A ring of 17 squares around 1/6 of a flux quantum

· A B C D ·
E F ○ G H ·
I J ○ ○ K ·
L M N O P Q

A flux f = 1/6 threads the hole ○, and the lettered unit squares are field-free, with Neumann walls. Bound the lowest eigenvalue λ₁ of the continuum magnetic Laplacian.

Bounds, including those on the difference between two levels, are rounded outwards (lower ones down, upper ones up). Gaps and that difference come from the printed bounds.

For an upper bound, let ψ have constant modulus, and let its phase change only across the strips from the hole to the outside: B, K, N and O of length 1; CG, EF, GH and IJ of length 2. They cross at right angles in G, and add like resistors, to Σ1/length = 6, so λ₁ ≤ (π/3)²/(17×6) ≤ 0.0108.

From below, split ψ into its means on the squares and a remainder, which costs at least π². That gives 1/λ₁ ≤ 1/a + 1/π², where a is the lowest level of the squares' graph Laplacian, with the phase π/3 on MN. Less 0.00622, that matrix has these Gaussian pivots:

square | neighbours | diagonal | pivot
A | B F | 1.99378 | 1.994
B | A C | 1.99378 | 1.492
C | B D G | 2.99378 | 2.324
D | C H | 1.99378 | 1.563
E | F I | 1.99378 | 1.994
F | A E J | 2.99378 | 1.760
G | C H | 1.99378 | 1.426
H | D G K | 2.99378 | 1.191
I | E J L | 2.99378 | 2.343
J | F I M | 2.99378 | 1.681
K | H P | 1.99378 | 1.138
L | I M | 1.99378 | 1.379
M | J L N | 2.99378 | 1.096
N | M O | 1.99378 | 1.082
O | N P | 1.99378 | 1.069
P | K O Q | 2.99378 | 1.006
Q | P | 0.99378 | 3.1×10⁻⁵

All 17 are positive, so a > 0.00622 and λ₁ ≥ 0.00621. On Crouzeix–Raviart triangles of diameter h:

h | edges | Liu's bound | linear Ritz | gap/Ritz | time
1 | 116 | 0.00686 | 0.00850 | 19% | 20 ms
1/2 | 436 | 0.00726 | 0.00792 | 8.3% | 30 ms
1/4 | 1688 | 0.00743 | 0.00770 | 3.5% | 60 ms
1/8 | 6640 | 0.00751 | 0.00762 | 1.4% | 0.2 s

Given Liu's bound on a higher level, Lehmann–Goerisch with quartic elements encloses two.

f | graph bound | given | λ₁ | λ₂ | strips' bound
1/12 | 0.00154 | λ₃ ≥ 0.329 | 0.001894 to 0.001895 | 0.1930 to 0.1931 | π²/3672 ≤ 0.00269
1/6 | 0.00621 | λ₃ ≥ 0.353 | 0.007560 to 0.007561 | 0.1699 to 0.1700 | π²/918 ≤ 0.0108
1/4 | 0.0138 | λ₃ ≥ 0.381 | 0.01693 to 0.01694 | 0.1427 to 0.1428 | π²/408 ≤ 0.0242
1/3 | 0.0244 | λ₃ ≥ 0.407 | 0.02989 to 0.02990 | 0.1157 to 0.1158 | 2π²/459 ≤ 0.0431
5/12 | 0.0377 | λ₃ ≥ 0.425 | 0.04610 to 0.04611 | 0.09061 to 0.09062 | 25π²/3672 ≤ 0.0672
1/2 | 0.0498 | λ₃ ≥ 0.432 | 0.06087 to 0.06088 | 0.07282 to 0.07284 | π²/102 ≤ 0.0968

At f = 1/2 they avoid crossing by 0.0119 to 0.0120, and the lower quartic state has these probabilities, in percent and uncertified:

   ·  9.7  7.3  4.7  3.6    ·
11.4 10.6    ○  3.4  2.2    ·
11.1 10.2    ○    ○  0.4    ·
10.5  8.6  4.8  1.4  0.1 <0.1